A waveguide of width 4 with three bulges

x | 0 | 2 | 8 | 9 | 11 | 17 | 23 | 26 | 29 | 30 | 34 | 36 | 40
ceiling | 4 | 7 | 8 | 5 | 2 | 3 | 2 | 3 | 5 | 4 | 6 | 6 | 4
floor | 0 | 0 | 0 | 0 | 0 | 0 | 0 | 0 | 0 | 0 | 0 | 0 | 0

Two hard walls run straight between these heights, and level beyond them. Bound the eigenvalues λₙ of −∇² below the continuum.

Bounds are rounded outwards (lower ones down, upper ones up), and all levels with the potential V are rounded down. Gaps and percentages come from the printed numbers.

The continuum's edge is π²/16 = 0.6168503. A cross-section of width w costs at least V = π²/w², so the lowest level of −f″ + Vf is a lower bound. Trial states f(x) times the local transverse ground state instead see W = V + (π²(a² + ab + b²)/3 + (a − b)²/4)/w², where a and b are the floor's and ceiling's slopes. So every level of −f″ + Wf is an upper bound (Born–Huang).

x | w | a, b | Ww²
0 to 2 | 4 to 7 | 0, 3/2 | 7π²/4 + 9/16 = 17.83
2 to 8 | 7 to 8 | 0, 1/6 | 109π²/108 + 1/144 = 9.968
8 to 9 | 8 to 5 | 0, −3 | 4π² + 9/4 = 41.73
9 to 11 | 5 to 2 | 0, −3/2 | 7π²/4 + 9/16 = 17.83
11 to 17 | 2 to 3 | 0, 1/6 | 109π²/108 + 1/144 = 9.968
17 to 23 | 3 to 2 | 0, −1/6 | 109π²/108 + 1/144 = 9.968
23 to 26 | 2 to 3 | 0, 1/3 | 28π²/27 + 1/36 = 10.26
26 to 29 | 3 to 5 | 0, 2/3 | 31π²/27 + 1/9 = 11.44
29 to 30 | 5 to 4 | 0, −1 | 4π²/3 + 1/4 = 13.41
30 to 34 | 4 to 6 | 0, 1/2 | 13π²/12 + 1/16 = 10.75
34 to 36 | 6 | 0, 0 | π² = 9.870
36 to 40 | 6 to 4 | 0, −1/2 | 13π²/12 + 1/16 = 10.75

At the energy edge − κ², the solution that decays on the left starts with f′/f = κ. By Sturm, a level lies lower exactly if f has a node or ends with f′/f < −κ. In unit steps, integrate with each step's least V at κ = 0.62, and with its largest W at κ = 0.53. The integration carries unrounded values.

to x | w there | least V | f′/f | largest W | f′/f
1 | 11/2 | 0.326 | 0.444 | 1.115 | 0.810
2 | 7 | 0.201 | 0.285 | 0.590 | 0.597
3 | 43/6 | 0.192 | 0.189 | 0.203 | 0.282
4 | 22/3 | 0.184 | 0.117 | 0.194 | 0.103
5 | 15/2 | 0.175 | 0.053 | 0.185 | −0.050
6 | 23/3 | 0.168 | −0.013 | 0.177 | −0.230
7 | 47/6 | 0.161 | −0.087 | 0.170 | −0.538
8 | 8 | 0.154 | −0.184 | 0.162 | −1.685
9 | 5 | 0.154 | −0.326 | 1.669 | node
10 | 7/2 | 0.395 | −0.248 | 1.456 | –
11 | 2 | 0.806 | 0.298 | 4.459 | –
12 | 13/6 | 2.102 | 1.258 | 2.492 | –
13 | 7/3 | 1.813 | 1.257 | 2.123 | –
14 | 5/2 | 1.579 | 1.170 | 1.831 | –
15 | 8/3 | 1.388 | 1.086 | 1.595 | –
16 | 17/6 | 1.229 | 1.010 | 1.402 | –
17 | 3 | 1.097 | 0.942 | 1.242 | –
18 | 17/6 | 1.097 | 0.931 | 1.242 | –
19 | 8/3 | 1.229 | 0.989 | 1.402 | –
20 | 5/2 | 1.388 | 1.065 | 1.595 | –
21 | 7/3 | 1.579 | 1.151 | 1.831 | –
22 | 13/6 | 1.813 | 1.248 | 2.123 | –
23 | 2 | 2.102 | 1.359 | 2.492 | –
24 | 7/3 | 1.813 | 1.265 | 2.566 | –
25 | 8/3 | 1.388 | 1.095 | 1.885 | –
26 | 3 | 1.097 | 0.954 | 1.443 | –
27 | 11/3 | 0.734 | 0.761 | 1.271 | –
28 | 13/3 | 0.526 | 0.607 | 0.851 | –
29 | 5 | 0.395 | 0.483 | 0.609 | –
30 | 4 | 0.395 | 0.437 | 0.838 | –
31 | 9/2 | 0.487 | 0.479 | 0.672 | –
32 | 5 | 0.395 | 0.435 | 0.531 | –
33 | 11/2 | 0.326 | 0.370 | 0.430 | –
34 | 6 | 0.274 | 0.301 | 0.356 | –
35 | 6 | 0.274 | 0.264 | 0.274 | –
36 | 6 | 0.274 | 0.242 | 0.274 | –
37 | 11/2 | 0.274 | 0.229 | 0.356 | –
38 | 5 | 0.326 | 0.262 | 0.430 | –
39 | 9/2 | 0.395 | 0.333 | 0.531 | –
40 | 4 | 0.487 | 0.435 | 0.672 | –

The first ends above −0.62 with no node, so no level is below 0.2324. The second has a node, so λ₁ ≤ 0.3360. These and finer steps give these levels, where with V only the first is a bound:

step | levels with V | with W
1 | 0.2443, 0.3616, 0.4453, 0.5315 | 0.3263, 0.4294
1/4 | 0.2556, 0.3769, 0.4752, 0.5660 | 0.3069, 0.4095
1/32 | 0.2594, 0.3817, 0.4856, 0.5762 | 0.3024, 0.4043, 0.61416, 0.61477

Cutting off a lead 1.5 widths down with a Robin wall of coefficient κ leaves a tail that costs at least its threshold minus κ². So λₙ is at least the smaller of that and the cut region's n-th level, which finite elements bound by Lehmann–Goerisch. The same functions, with tails that decay at the rate κ, give upper bounds. Binding is the edge minus the upper bound.

n | κ | lower | upper | binding/edge | gap/binding
1 | 0.5713 | 0.290386 | 0.290388 | 52.9% | 0.00061%
2 | 0.4676 | 0.398146 | 0.398147 | 35.5% | 0.00046%
3 | 0.2264 | 0.565562 | 0.565568 | 8.31% | 0.012%
4 | 0.1238 | 0.601499 | 0.601508 | 2.49% | 0.059%

Neumann cuts at x = 0 and 40 leave level 5 at or above 0.7597, so exactly four levels lie below the edge. Of the binding energies of the first four, in steps of 1/32, V gives 109%, 108%, 256% and 265%, and W gives 96%, 97%, 5% and 14%.